Bounds on the magnetization curve of the spin-1/2 Heisenberg antiferromagnet on the frustrated bilayer honeycomb lattice, J = (1/3, 1, 1/3)

Spins 1/2 sit on the infinite frustrated bilayer honeycomb lattice. Its 2D cell has four sites (A1 to A4), and A4(−1,0) is A4 shifted by (−1,0) cells. Each cell's 14 bonds form three symmetry classes:
class 1, J₁ = 1/3: A1–A4, A1–A4(−1,0), A1–A4(0,−1), A2–A3, A2–A3(1,0), A2–A3(0,1) (in a layer, making separate nets)
class 2, J₂ = 1: A1–A3, A2–A4 (rungs, making dimers)
class 3, J₃ = 1/3: A1–A2, A1–A2(−1,0), A1–A2(0,−1), A3–A4, A3–A4(−1,0), A3–A4(0,−1) (diagonals between the layers, making separate nets)
H = Σ J Sᵢ·Sⱼ − h Σ Sᶻᵢ counts each bond once, with ħ = 1. Bound the ground-state energy per site e at every h ≥ 0, and the field h* at which all spins become polarized.

Decimal bounds and ranges are rounded outwards (lower ends down, upper ends up). Gaps come from the rounded bounds.

Let c₁, c₂, c₃ be the mean of ⟨S·S⟩ over each class, and m that of ⟨Sᶻ⟩. Then e = (1/2)c₁ + (1/2)c₂ + (1/2)c₃ − hm. A piece with total spin T has Tᶻ ≤ T, so any rising line under its levels, plotted against T, is an operator inequality in Tᶻ. Averaged over the piece's symmetry copies, it holds for these means in any state. S₁, S₂, … are a piece's spins as listed, and a sum of spins shares its letter with its quantum number.

The bond A1–A4 has levels −3/4, 1/4 at T = 0, 1, so c₁ ≥ max[−3/4, 2m − 3/4].
The bond A1–A3 likewise gives c₂ ≥ max[−3/4, 2m − 3/4].
The bond A1–A2 likewise gives c₃ ≥ max[−3/4, 2m − 3/4].
(a) On the triangle {A1, A2, A3}, T = S₁+S₂+S₃ gives S₁·S₂ + S₁·S₃ + S₂·S₃ = (1/2)T(T+1) − 9/8. Its lowest level for each T is −3/4, 3/4 at T = 1/2, 3/2, and Tᶻ averages to 3m. So
  c₁ + c₂ + c₃ ≥ max[−3/4, (9/2)m − 3/2].

Minimizing e under these, with c₁ ≤ 1/4, c₂ ≤ 1/4, c₃ ≤ 1/4 and |m| ≤ 1/2, gives a broken line:
h | optimal c₁, c₂, c₃ | optimal m | e ≥
0 to 9/4 | 1/12, −5/12, −5/12 | 1/6 | −3/8 − (1/6)h
above 9/4 | 1/4, 1/4, 1/4 | 1/2 | 3/8 − (1/2)h
As e is concave in h, and its slope is at least −1/2, only the corners need proof, each by a positive combination of the inequalities:
  h = 0: e = (1/2)(c₁ + c₂ + c₃) ≥ −3/8
  h = 9/4: e = (1/4)(2c₁ + 2c₂ + 2c₃ − 9m) ≥ −3/4

Trial states give upper bounds. In the cone state the spins have azimuth 0° at A1, 0° at A2, 180° at A3, 180° at A4 in every cell, and one polar angle θ. So e ≤ −(1/8) sin²θ + (3/8) cos²θ − (1/2)h cos θ, which is least at cos θ = (1/2)h, up to 1.
State 1 has each class-2 bond at its lowest level with T = Tᶻ = 0: c₁ = 0, c₂ = −3/4, c₃ = 0 and m = 0, so e ≤ −3/8.
State 2 has all spins up: c₁ = 1/4, c₂ = 1/4, c₃ = 1/4 and m = 1/2, so e ≤ 3/8 − (1/2)h.

The pieces are added one at a time below. Gaps are relative to 0.375, the size of the trial energy at h = 0. The last column is what the inequalities allow once e is at most the trial energy, before that is rounded.
h | e ≥ from bonds | with (a) | e ≤ | gap | m over its saturated value
0 | −1.125 | −0.375 | −0.375 (state 1) | 0% | ≤ 0.34
0.5 | −1.125 | −0.459 | −0.375 (state 1) | 22% | ≤ 0.43
1 | −1.125 | −0.542 | −0.375 (state 1) | 45% | ≤ 0.60
1.5 | −1.125 | −0.625 | −0.406 (cone) | 58% | 0.04 to 0.92
2 | −1.125 | −0.709 | −0.625 (state 2) | 22% | 0.25 to 1.00

Above h = 9/4 the lower bound equals the polarized state's energy, so h* ≤ 9/4. The cone is lower than that state up to h = 2. So 2.000 ≤ h* ≤ 2.250.